Lower bounds from smaller clusters, for a biexciton with hole masses 50 and 1 and electron mass 1 in a plane

Four point charges move in a continuous plane, with H = Σ pᵢ²/2mᵢ + Σᵢ<ⱼ qᵢqⱼ/rᵢⱼ and ħ = 1. Particles 1 to 4 have charges +1, +1, −1, −1 and masses 50, 1, 1, 1. E is the bottom of the spectrum, at zero total momentum, with identical particles symmetric in space. Labels such as 13 name groups of particles. Bound E by splitting H.

Bounds are rounded outwards (lower ones down, upper ones up). Gaps, and percentages of them, come from the printed numbers.

If H is split into pieces, E is at least the sum of their ground energies. An attraction −g/r with kinetic energy νk²/2, where the momentum k is conjugate to the separation, has the ground energy −2g²/ν. An isolated pair has ν = 1/mᵢ + 1/mⱼ:
attracting pairs | g | ν | energy alone
13, 14 | 1 | 1.02 | −1.961
23, 24 | 1 | 2 | −1

Drop the repulsions (12, 34) and divide each particle's kinetic energy equally among its attractions. Rounded down, the pairs get ν₁₃ = ν₁₄ = 0.51; ν₂₃ = ν₂₄ = 1, so E ≥ −2[2 × 1/0.51 + 2 × 1/1] ≥ −11.844. Better, particle 1 gives 0.5 to 13 and 0.5 to 14; 2 gives 0.5 to 23 and 0.5 to 24; 3 gives 0.74 to 13 and 0.26 to 23; 4 gives 0.74 to 14 and 0.26 to 24. Then ν₁₃ = ν₁₄ = 0.75; ν₂₃ = ν₂₄ = 0.76, and E ≥ −2[2 × 1/0.75 + 2 × 1/0.76] ≥ −10.597.

At zero total momentum p₁ can be eliminated, and any combination Σcₙpₙ with cⱼ − cᵢ = 1 (and c₁ = 0) is conjugate to the separation of i and j. A semidefinite program picks
k₁₃ = 0.254p₂ + p₃ + 0.063p₄, ν₁₃ = 0.837
k₁₄ = 0.254p₂ + 0.063p₃ + p₄, ν₁₄ = 0.837
k₂₃ = −0.622p₂ + 0.378p₃ − 0.096p₄, ν₂₃ = 1.177
k₂₄ = −0.622p₂ − 0.096p₃ + 0.378p₄, ν₂₄ = 1.177
To three decimals, Σνk² is 1.019p₂² + 1.019p₃² + 1.019p₄² + 0.039p₂·p₃ + 0.039p₂·p₄ + 0.04p₃·p₄, and twice the kinetic energy is 1.02p₂² + 1.02p₃² + 1.02p₄² + 0.04p₂·p₃ + 0.04p₂·p₄ + 0.04p₃·p₄. Unrounded, the latter minus the former is positive semidefinite. So E ≥ −2[2 × 1/0.837 + 2 × 1/1.177] ≥ −8.178.

A triple can also keep part of a repulsion. Each takes a positive part of the kinetic form, which fixes its three ν (rounded here, with their shares of the isolated values; the rest of each is spent in triples that lack that pair). Its energy is at least inf (hφ)/φ for its Hamiltonian h and any φ > 0 (Barta). Here log φ is a polynomial of 255 terms in compactified distances, and Bernstein expansions verify the infimum. With optimized shares:
134: potential −0.64/r₁₃ − 0.64/r₁₄ + 0.78/r₃₄, with ν₁₃ = 0.5516 (54%), ν₁₄ = 0.5516 (54%), ν₃₄ = 0.7509 (38%). Its pair 13 alone would have −1.485, and the triple is above −1.5133.
234: potential −0.24/r₂₃ − 0.24/r₂₄ + 0.22/r₃₄, with ν₂₃ = 0.4182 (21%), ν₂₄ = 0.4182 (21%), ν₃₄ = 0.0331 (1.7%). Its pair 23 alone would have −0.2755, and the triple is above −0.3687.
123 (and likewise 124): potential −0.36/r₁₃ − 0.76/r₂₃ + 0.5/r₁₂, with ν₁₃ = 0.4380 (43%), ν₂₃ = 1.2087 (60%), ν₁₂ = 0.2628 (26%). Its pair 23 alone would have −0.9557, and the triple is above −1.0036.
So E ≥ −1.5133 − 0.3687 − 2 × 1.0036 ≥ −3.890.

From above, 200 correlated Gaussians give E ≤ −3.298, in ball arithmetic. Relative to that energy:
pieces | E ≥ | gap | seconds
pairs, equal shares | −11.844 | 259% | –
pairs, tuned shares | −10.597 | 221% | –
pairs, mixed momenta | −8.178 | 148% | 0.01
triples | −3.890 | 18% | 99
Thus −3.890 ≤ E ≤ −3.298, from the row for triples. Triples close 88% of the gap that pairs leave.

The rest is uncertified. The triples' own trial energies add up to −3.828, so up to about 10% of their gap comes from bounding them, and the rest from the splitting. With the repulsions dropped, the best triples would give about −7.78. In the Gaussian state the repulsion is 1.27 (12) and 1.37 (34), or 54% of the pairs' gap of 4.880. Each triple's mean in that state exceeds its bound. The last column is the loss, relative to |E|, of the best splitting without that triple and its copies.
triple | mean | excess, over all copies | loss without it
134 | −1.3353 | 0.1780 | 21%
234 | −0.2418 | 0.1269 | 6.6%
123 (×2) | −0.8608 | 0.2856 | 54%

The relaxations' optimal ⟨1/r⟩, beside the Gaussian state's:
pairs | coupling | pairs' optimum | triples' optimum | Gaussians
12 | +1 | dropped | 1.1 | 1.27
13, 14 | −1 | 4.78 | 2.9 | 2.93
23, 24 | −1 | 3.40 | 2.0 | 1.69
34 | +1 | dropped | 0.96 | 1.37